Xe⁴²⁺ with a weaker or stronger exclusion principle

Xe⁴²⁺ (magnesium-like xenon) has 12 electrons and a fixed nucleus, with H = Σᵢ(−½∇ᵢ² − 54/rᵢ) + W (continuum, nonrelativistic, atomic units), where W sums 1/rᵢⱼ over 66 pairs. Suppose that the electrons were fermions with g spin states: g = 2 is the real case, and g = 12 has the same lowest energy as bosons. Bound the lowest energy E(g) for g = 1, 2, 3, 4, 5 and 12.

Bounds on energies and on their ratios are rounded outwards (lower ones down, upper ones up). Gaps and percentages come from the printed numbers.

Without W, shell n holds gn² particles at −1458/n²:

g | shell populations | Σ 1/(2n²) | E(g) ≥
1 | 1, 4, 7 | 25/18 | −4050.0
2 | 2, 8, 2 | 19/9 | −6156.0
3 | 3, 9 | 21/8 | −7654.5
4 | 4, 8 | 3 | −8748.0
5 | 5, 7 | 27/8 | −9841.5
12 | 12 | 6 | −17496.0

Smearing the 12 electrons to Gaussians of width s lowers their repulsion, and their difference from a screening charge (charges q shaped like exp(−r²/a²)) has a positive Coulomb energy. Dropping that square gives Onsager's inequality W ≥ Σᵢu(rᵢ) − D, with u(r) = maxₛ[Σq erf(r/√(a² + s²))/r − 1/(√(2π)s)] and D = ΣΣqq′/√(π(a² + a′²)). That leaves independent electrons, whose lowest levels we add up. This holds for every g, with g(2l + 1) places in each level of −½∇² − 54/r + u.

For g = 1, (q, a) = (1.3, 0.04), (3.8, 0.098), (6.9, 0.24) gives D ≤ 363.17 and, per electron, the lower bounds 1s −1372.34, 2s −301.23, 2p³ −296.63, 3s −121.23, 3p³ −119.02, 3d³ −114.89, so E(1) ≥ −3386.42 − 363.17 ≥ −3749.6. Hartree–Fock for 1s 2s 2p³ 3s 3p³ 3d³ gives E(1) ≤ −3712.4.

For g = 2, (q, a) = (1.8, 0.028), (6.7, 0.086), (3.5, 0.22) gives D ≤ 571.16 (the unrounded sum of self-energies near 46.2, 208, 22.2 and cross terms near 150, 32.1, 112) and, per electron, the lower bounds 1s² −1329.20, 2s² −284.43, 2p⁶ −276.12, 3s² −116.53, so E(2) ≥ −5117.04 − 571.16 ≥ −5688.2. Hartree–Fock for [Ne] 3s² gives E(2) ≤ −5606.7.

For g = 3, (q, a) = (2, 0.023), (3.6, 0.061), (6.4, 0.12) gives D ≤ 726.28 and, per electron, the lower bounds 1s³ −1302.26, 2s³ −275.70, 2p⁶ −265.61, so E(3) ≥ −6327.54 − 726.28 ≥ −7053.9. Hartree–Fock for 1s³ 2s³ 2p⁶ gives E(3) ≤ −6940.0.

For g = 4, (q, a) = (2.2, 0.02), (3.2, 0.049), (6.6, 0.12) gives D ≤ 793.37 and, per electron, the lower bounds 1s⁴ −1287.64, 2s⁴ −274.08, 2p⁴ −263.53, so E(4) ≥ −7301.00 − 793.37 ≥ −8094.4. Hartree–Fock for 1s⁴ 2s⁴ 2p⁴ gives E(4) ≤ −7955.7.

For g = 5, (q, a) = (2.7, 0.019), (3, 0.043), (6.3, 0.12) gives D ≤ 888.23 and, per electron, the lower bounds 1s⁵ −1270.53, 2s⁵ −271.91, 2p² −260.88, so E(5) ≥ −8233.96 − 888.23 ≥ −9122.2. Hartree–Fock for 1s⁵ 2s⁵ 2p² gives E(5) ≤ −8955.9.

For g = 12, (q, a) = (2.1, 0.013), (6.5, 0.025), (3.4, 0.048) gives D ≤ 2075.02 (the unrounded sum of self-energies near 135, 674, 96.1 and cross terms near 547, 162, 461) and, per electron, the lower bounds 1s¹² −1140.22, so E(12) ≥ −13682.64 − 2075.02 ≥ −15757.7. Hartree–Fock for 1s¹² gives E(12) ≤ −15349.2. By hand, 12 copies of exp(−ζr) with ζ = 54 − 5 × 11/16 = 50.5625 give −12ζ²/2 ≤ −15339.3.

Each gap, split by evaluating the steps in the determinant, against its exchange and self-interaction energy X (uncertified):

g | gap | gap/upper bound's size | smearing loss | dropped square | the rest | X | gap/X
1 | 37.2 | 1.0% | 14.5 | 22.4 | 0.3 | 74.6 | 0.50
2 | 81.5 | 1.5% | 38.0 | 43.0 | 0.5 | 94.3 | 0.86
3 | 113.9 | 1.6% | 55.0 | 58.2 | 0.7 | 109 | 1.0
4 | 138.7 | 1.7% | 67.5 | 70.2 | 1.0 | 114 | 1.2
5 | 166.3 | 1.9% | 80.2 | 85.2 | 0.9 | 119 | 1.4
12 | 408.5 | 2.7% | 186.4 | 219.1 | 3.0 | 188 | 2.2

Thomas–Fermi theory would make E proportional to g^(2/3), which ratios of the bounds can test.

g | (g/2)^(2/3) | E(g)/E(2), certified | that scaling is
1 | 0.630 | 0.652 to 0.669 | too small
3 | 1.310 | 1.220 to 1.259 | too large
4 | 1.587 | 1.398 to 1.444 | too large
5 | 1.842 | 1.574 to 1.628 | too large
12 | 3.302 | 2.698 to 2.811 | too large

So the exclusion principle costs Xe⁴²⁺ between 9661.0 and 10151.0 hartree.